A ground-state mean from energy bounds: the Ising model in a tilted field on an infinite chain of period two

Each site has a spin ½ with Pauli matrices X, Y, Z, and a string is a product of these. H is the sum of h over all shifts of the site numbers by multiples of 2. Its ground-state energy is e₀ for each copy of h. Enclose ⟨O⟩ in any ground state that those shifts leave unchanged, for
  (a) h = −2Z₁Z₂ − 2Z₂Z₃ − 2X₁ − X₂ − Z₁ − Z₂
    O = Z₁
  (b) h = −2Z₁Z₂ − Z₂Z₃ − 5X₁ − 2X₂ − Z₁ − 2Z₂
    O = Z₁Z₂ + Z₂Z₃
  (c) h = −Z₁Z₂ − Z₂Z₃ − X₁ − 2X₂ − Z₁ − Z₂
    O = Z₁ + Z₂

Bounds are rounded outwards (lower ones down, upper ones up). Percentages come from the rounded numbers as printed.

(a) For an upper bound, take these blocks side by side (unnormalized, with Z = 1 on ↑), repeated every two sites:
  5|↑⟩ + |↓⟩ on site 1, with ⟨X₁⟩ = 5/13, ⟨Z₁⟩ = 12/13
  7|↑⟩ + |↓⟩ on site 2, with ⟨X₂⟩ = 7/25, ⟨Z₂⟩ = 24/25
A term's mean is the product of its parts' means in the blocks. This gives ⟨h⟩ = −2·(12/13)·(24/25) − 2·(24/25)·(12/13) − 2·(5/13) − 7/25 − 12/13 − 24/25 = −421/65 ≤ −6.4769.

From here on, consider only states that H's shifts leave unchanged, so that a string and its shifts have the same mean. If K = h + λO has ⟨K⟩ ≥ L in every such state, then in a ground state λ⟨O⟩ is at least L minus the trial energy.

For λ = 1, K = −2Z₁Z₂ − 2Z₂Z₃ − 2X₁ − X₂ − Z₂. On any set of mutually anticommuting strings P, Σ⟨P⟩² ≤ 1, because the operator Σ⟨P⟩P has the mean Σ⟨P⟩² and squares to that same number. These inequalities can be added with weights. The weighted sets
  3 × {X₂, Z₂}
  6 × {Z₁Z₂, X₁}
  2 × {Z₂Z₃, X₂}
  4 × {Z₂Z₃, X₃}
add up to 6⟨Z₁Z₂⟩² + 6⟨Z₂Z₃⟩² + 10⟨X₁⟩² + 5⟨X₂⟩² + 3⟨Z₂⟩² ≤ 15. By Cauchy–Schwarz, with each squared coupling divided by its coefficient in that sum,
  ⟨K⟩² ≤ 15·(4/6 + 4/6 + 4/10 + 1/5 + 1/3) = 34,
so ⟨O⟩ ≥ (−√34 + 6.4769) ≥ 0.645.

For λ = −4, K = −2Z₁Z₂ − 2Z₂Z₃ − 2X₁ − X₂ − 5Z₁ − Z₂. The weighted sets
  5 × {X₁, Z₁}
  1 × {X₂, Z₂}
  2 × {Z₁Z₂, X₁}
  2 × {Z₂Z₃, X₂}
add up to 2⟨Z₁Z₂⟩² + 2⟨Z₂Z₃⟩² + 7⟨X₁⟩² + 3⟨X₂⟩² + 5⟨Z₁⟩² + ⟨Z₂⟩² ≤ 10. By Cauchy–Schwarz,
  ⟨K⟩² ≤ 10·(4/2 + 4/2 + 4/7 + 1/3 + 25/5 + 1) = 2290/21,
so ⟨O⟩ ≤ (√(2290/21) − 6.4769)/4 ≤ 0.992.

Hence 0.645 ≤ ⟨O⟩ ≤ 0.992, which is 17% of [−1, 1]. Numerically (uncertified, on a ring of 12 sites) ⟨O⟩ ≈ 0.924.

(b) For an upper bound, take the state, repeated every two sites:
  4|↑↑⟩ + |↑↓⟩ + 2|↓↑⟩ + |↓↓⟩ on sites 1 and 2, with ⟨X₁⟩ = ⟨Z₂⟩ = 9/11, ⟨Z₁⟩ = ⟨X₂⟩ = ⟨Z₁Z₂⟩ = 6/11
This gives ⟨h⟩ = −2·(6/11) − (9/11)·(6/11) − 5·(9/11) − 2·(6/11) − 6/11 − 2·(9/11) = −1077/121 ≤ −8.9008.

For λ = 1, K = −Z₁Z₂ − 5X₁ − 2X₂ − Z₁ − 2Z₂. The weighted sets
  1 × {X₁, Z₁}
  1 × {X₂, Z₂}
  1 × {Z₁Z₂, X₁}
add up to ⟨Z₁Z₂⟩² + 2⟨X₁⟩² + ⟨X₂⟩² + ⟨Z₁⟩² + ⟨Z₂⟩² ≤ 3. By Cauchy–Schwarz,
  ⟨K⟩² ≤ 3·(1 + 25/2 + 4 + 1 + 4) = 135/2,
so ⟨O⟩ ≥ (−√(135/2) + 8.9008) ≥ 0.684.

For λ = −2, K = −4Z₁Z₂ − 3Z₂Z₃ − 5X₁ − 2X₂ − Z₁ − 2Z₂. The weighted sets
  1 × {X₁, Z₁}
  2 × {X₂, Z₂}
  4 × {Z₁Z₂, X₁}
  1 × {Z₂Z₃, X₂}
  2 × {Z₂Z₃, X₃}
add up to 4⟨Z₁Z₂⟩² + 3⟨Z₂Z₃⟩² + 7⟨X₁⟩² + 3⟨X₂⟩² + ⟨Z₁⟩² + 2⟨Z₂⟩² ≤ 10. By Cauchy–Schwarz,
  ⟨K⟩² ≤ 10·(16/4 + 9/3 + 25/7 + 4/3 + 1 + 4/2) = 3130/21,
so ⟨O⟩ ≤ (√(3130/21) − 8.9008)/2 ≤ 1.654.

Hence 0.684 ≤ ⟨O⟩ ≤ 1.654, which is 24% of [−2, 2]. Numerically ⟨O⟩ ≈ 1.043.

(c) For an upper bound, take these blocks side by side, repeated every two sites:
  5|↑⟩ + |↓⟩ on site 1, with ⟨X₁⟩ = 5/13, ⟨Z₁⟩ = 12/13
  3|↑⟩ + |↓⟩ on site 2, with ⟨X₂⟩ = 3/5, ⟨Z₂⟩ = 4/5
This gives ⟨h⟩ = −(12/13)·(4/5) − (4/5)·(12/13) − 5/13 − 2·(3/5) − 12/13 − 4/5 = −311/65 ≤ −4.7846.

For λ = 1, K = −Z₁Z₂ − Z₂Z₃ − X₁ − 2X₂. The weighted sets
  2 × {Z₁Z₂, X₁}
  1 × {Z₁Z₂, X₂}
  3 × {Z₂Z₃, X₂}
add up to 3⟨Z₁Z₂⟩² + 3⟨Z₂Z₃⟩² + 2⟨X₁⟩² + 4⟨X₂⟩² ≤ 6. By Cauchy–Schwarz,
  ⟨K⟩² ≤ 6·(1/3 + 1/3 + 1/2 + 4/4) = 13,
so ⟨O⟩ ≥ (−√13 + 4.7846) ≥ 1.179.

For λ = −2, K = −Z₁Z₂ − Z₂Z₃ − X₁ − 2X₂ − 3Z₁ − 3Z₂. The weighted sets
  3 × {X₁, Z₁}
  3 × {X₂, Z₂}
  1 × {Z₁Z₂, X₂}
  1 × {Z₂Z₃, X₂}
add up to ⟨Z₁Z₂⟩² + ⟨Z₂Z₃⟩² + 3⟨X₁⟩² + 5⟨X₂⟩² + 3⟨Z₁⟩² + 3⟨Z₂⟩² ≤ 8. By Cauchy–Schwarz,
  ⟨K⟩² ≤ 8·(1 + 1 + 1/3 + 4/5 + 9/3 + 9/3) = 1096/15,
so ⟨O⟩ ≤ (√(1096/15) − 4.7846)/2 ≤ 1.882.

Hence 1.179 ≤ ⟨O⟩ ≤ 1.882, which is 18% of [−2, 2]. Numerically ⟨O⟩ ≈ 1.739.